Two qubits with YY coupling, and one mode with longitudinal coupling

With Pauli matrices X, Y, Z and an untruncated oscillator a, in units of a's quantum,
H = 1.5(Z₁ + Z₂) + Y₁Y₂ + a†a + 0.6(Z₁ + Z₂)(a + a†).
Bound the ground energy E from below, by sums of squares and by constraints on the ground state's moments.

Bounds are rounded outwards (lower ones down, upper ones up). Gaps and percentages come from the printed numbers.

H is real and commutes with Z₁Z₂ and the relabelling (2 → 1, 1 → 2). A Ritz state with up to 16 quanta gives E ≤ −4.52831343, which is S ≈ 1.37 below the uncoupled level at −3.162. Dropping the square A†A with A = 0.6(Z₁ + Z₂) + a leaves −0.72 + 1.5(Z₁ + Z₂) + Y₁Y₂ − 0.72Z₁Z₂, so E ≥ −4.6023, a gap of 0.054 S.

Any other squares A†A may be dropped too, if what remains acts on the qubits alone. Letting A combine a, a† and qubit operators of the same symmetry gives −4.5309, closing 97% of that gap. Further terms in A, the best pair first, with the runners-up in brackets:
X₁X₂a and X₁X₂a†: −4.5303, 97% closed (in their place, the pair with Y₁Y₂a would reach about −4.5303 and that with Z₁Z₂a −4.5309).

Allowing every A that is linear in the oscillator is the same as minimizing ⟨H⟩ over moments of degree 2 with all ⟨A†A⟩ ≥ 0, and gives −4.52831416. An eigenstate also has ⟨[H, O]⟩ = 0.
A ground state has ⟨O†[H, O]⟩ ≥ 0 as well, since O cannot lower its energy. One case limits the fourth moment:
O = a²: ⟨1.2(Z₁a†²a + Z₂a†²a) + 2a†²a²⟩ ≤ 0.

In the table O runs over the products whose commutator fits the degree, and ⟨Oᵢ†[H, Oⱼ]⟩ is a positive matrix. A row keeps the bound from a subset of its constraints if that came out higher.
constraints | moments | lower bound | gap/S | time
degree 2: squares | 21 | −4.52831416 | 5.3e-7 | 10 ms
and [H, O] | 21 | −4.52831360 | 1.2e-7 | 20 ms
and O†[H, O] | 21 | −4.52831360 | 1.2e-7 | 40 ms
degree 4: squares alone | 50 | −4.52831415 | 5.3e-7 | 20 ms
and O†[H, O] for O = a² | 50 | −4.52831351 | 5.8e-8 | 30 ms
and [H, O] | 50 | −4.52831346 | 2.2e-8 | 30 ms
and O†[H, O] | 50 | −4.52831345* | 1.5e-8 | 60 ms
*Proved, but the solver was too inaccurate to tell whether these constraints give more.
Squares of degree 4 alone gain nothing beyond numerical accuracy, as their quartic terms cannot cancel. The solver's residuals are bounded with the ground state's ‖aᵏψ‖ ≤ 1.2ᵏ, which follows from taking those powers for O. Maximizing ⟨H⟩ under the last row's constraints gives E ≤ −4.5283134 with no trial state.

With ⟨H⟩ held below the Ritz bound, the sixth row encloses these moments of the equal mixture of ground states:
moment | first row's optimum (uncertified) | proved
⟨Z₁⟩ | −0.984 | [−0.9838, −0.9837]
⟨Y₁Y₂⟩ | −0.176 | [−0.1759, −0.1758]
⟨Z₁a⟩ | −1.165 | [−1.1647, −1.1646]
⟨a²⟩ | 1.398 | [1.3975, 1.3976]
⟨a†a⟩ | 1.394 | [1.3939, 1.3940]